Five spin-polarized electrons on Haldane's sphere at 2l = 13 with Coulomb repulsion in the n = 2 level

N = 5 spin-polarized electrons share the 14 orbitals of one Landau level on a sphere, a finite shell with l = 13/2. That is one flux quantum above the value 2l = 3 N − 3 of Laughlin's ν = 1/3 state. With n_m the number of pairs of angular momentum 2l − m (m odd), and Haldane's pseudopotentials V_m as coefficients,
H = 0.5038 n₁ + 0.4754 n₃ + 0.4177 n₅ + 0.344 n₇ + 0.3121 n₉ + 0.2963 n₁₁ + 0.2903 n₁₃.
These are the rounded values for 1/r (in units of e²/εℓ) in the n = 2 Landau level, with r the chord in magnetic lengths ℓ and radius √(9/2). There is no neutralizing background. Bound the ground-state energy E.

Bounds are rounded outwards (lower ones down, upper ones up), and the certificate's constant down. Gaps come from the printed numbers, and the shares of the excess are rounded to sum to 100%.

The 7 numbers n_m ≥ 0 sum to 10. Spread evenly over the pair states they give 4.256, the mean energy of all 2,002 states. The occupations 11100000000011 of the L_z orbitals give E ≤ 4.006. An unrestricted determinant (70 ms) gives E ≤ 3.998. The best vector in 102 occupation states (20 ms) gives E ≤ 3.956. Gaps to the best upper bound are given as shares of the 0.300 gained below that mean.

Minimizing ⟨H⟩ over mean n_m, under conditions that every state obeys, bounds E from below. The rank-k density multipole has the square G_k = 5 + 2 Σ R_k(m) n_m ≥ 0, where the 6j symbol in R_k(m) = 14(−1)^m{13/2 13/2 13−m; 13/2 13/2 k} makes it a polynomial in x = (13 − m)(14 − m)/97.5 − 1: R₁ = x, R₂ = (195 x² + 2 x − 65)/128.
With G₁ alone, the minimum 3.869 has n₁ ≈ 3.91 and n₉ ≈ 6.09, where R₁ ≈ 0.600, −0.795 and G₁ = 0. Dually, with rounded multipliers, every V_m ≥ 0.4213 + 0.1374 R₁, and Σ R_k n_m ≥ −2.5, so E ≥ 10·0.4213 − 2.5·0.1374 ≥ 3.869.
With G₁, …, G₄ alone, the minimum 3.875 has n₁ ≈ 4.02, n₇ ≈ 0.123, n₉ ≈ 4.95 and n₁₃ ≈ 0.906, where R₄ ≈ −0.485, −0.378, −0.284, 1.000 and G₁ = G₃ = G₄ = 0. Dually, again with rounded multipliers, every V_m ≥ 0.4247 + 0.1391 R₁ + 0.0026 R₃ + 0.0072 R₄, so E ≥ 10·0.4247 − 2.5·0.1489 ≥ 3.874.
Each row gives the bound, and the multipole that its minimum violates most, both from unrounded n_m.
conditions | E ≥ | gap | worst multipole | time
G_k, k ≤ 1 | 3.869 | 29% | G₄ = −2.3 | <1 ms
G_k, k ≤ 2 | 3.869 | 29% | G₄ = −2.3 | <1 ms
G_k, k ≤ 3 | 3.869 | 29% | G₄ = −2.3 | <1 ms
G_k, k ≤ 4 | 3.875 | 27% | G₉ = −0.65 | <1 ms
G_k, k ≤ 5 | 3.875 | 27% | G₉ = −0.65 | <1 ms
G_k, k ≤ 6 | 3.875 | 27% | G₉ = −0.65 | <1 ms
G_k, k ≤ 8 | 3.875 | 27% | G₉ = −0.65 | <1 ms
G_k, k ≤ 10 | 3.875 | 27% | all ≥ 0 | <1 ms
Onsager's choice, subtracting the potential's own multipole expansion, gives 3.226 (gap 243%).

A rounded certificate for the full linear program subtracts
0.0694 G₁ + 0.001 G₃ + 0.0035 G₄ + 0.0002 G₉
from H, leaving the constant −0.37050 and pair energies ≥ 0.42450. So E ≥ 10·0.42450 − 0.37050 ≥ 3.874. The best trial state's excess of 0.082 over that sits, by unrounded values, in G₁ (44%), n₃ (29%), n₅ (14%) and G₄ (7%), with the other 6% in smaller terms. The unrounded certificate, which isn't printed, proves the stronger 3.875.

For cubic O, O†O + OO† has no three-body part, so it constrains the n_m too. Its positivity for O = a†a†a† (T1: 15 blocks up to 2×2, 20 ms) gives 3.878 (gap 26%). Adding O = a†a†a (T2: 19 blocks up to 7×7, 60 ms) gives 3.903 (gap 18%). In all, 3.903 ≤ E ≤ 3.956, with the lower bound from the run with T2, whose own certificate isn't printed.

The mean n_m at each optimum, and the structure factor from all the unrounded n_m (uncertified):
m | x | spread evenly | linear program | + T1, T2 | best trial
1 | 0.60 | 2.75 | 4.02 | 3.22 | 3.24
3 | 0.13 | 2.31 | 0 | 0.59 | 0.74
5 | −0.26 | 1.87 | 0 | 0.02 | 0.42
7 | −0.57 | 1.43 | 0.16 | 3.25 | 2.52
9 | −0.79 | 0.99 | 4.81 | 0.60 | 1.11
11 | −0.94 | 0.55 | 0.24 | 2.32 | 1.89
13 | −1.00 | 0.11 | 0.77 | 0.00 | 0.08
G_k/5 for k = 1, …, 12, linear program: 0, 2.32, 0, 0, 0.88, 0.21, 0.76, 1.56, 0, 1.82, 0.91, 0.36.
+ T1, T2: 0.00, 1.78, 0.41, 0.30, 0.49, 0.98, 0.64, 0.43, 1.77, 0.53, 0.78, 0.62.
Best trial: 0.10, 1.68, 0.40, 0.35, 0.54, 0.83, 0.71, 0.58, 1.41, 0.66, 0.81, 0.60.

Adding ⟨H⟩ ≤ 3.956 and extremizing each quantity proves that every ground state has 1.97 ≤ ⟨n₁⟩ ≤ 3.43, 0.05 ≤ ⟨n₃⟩ ≤ 2.24, 4.63 ≤ ⟨G₂⟩ ≤ 9.48 and G₁ ≤ 0.680. As L(L + 1) = 48.75 G₁, its angular momentum is L ≤ 9/2, out of a possible 45/2.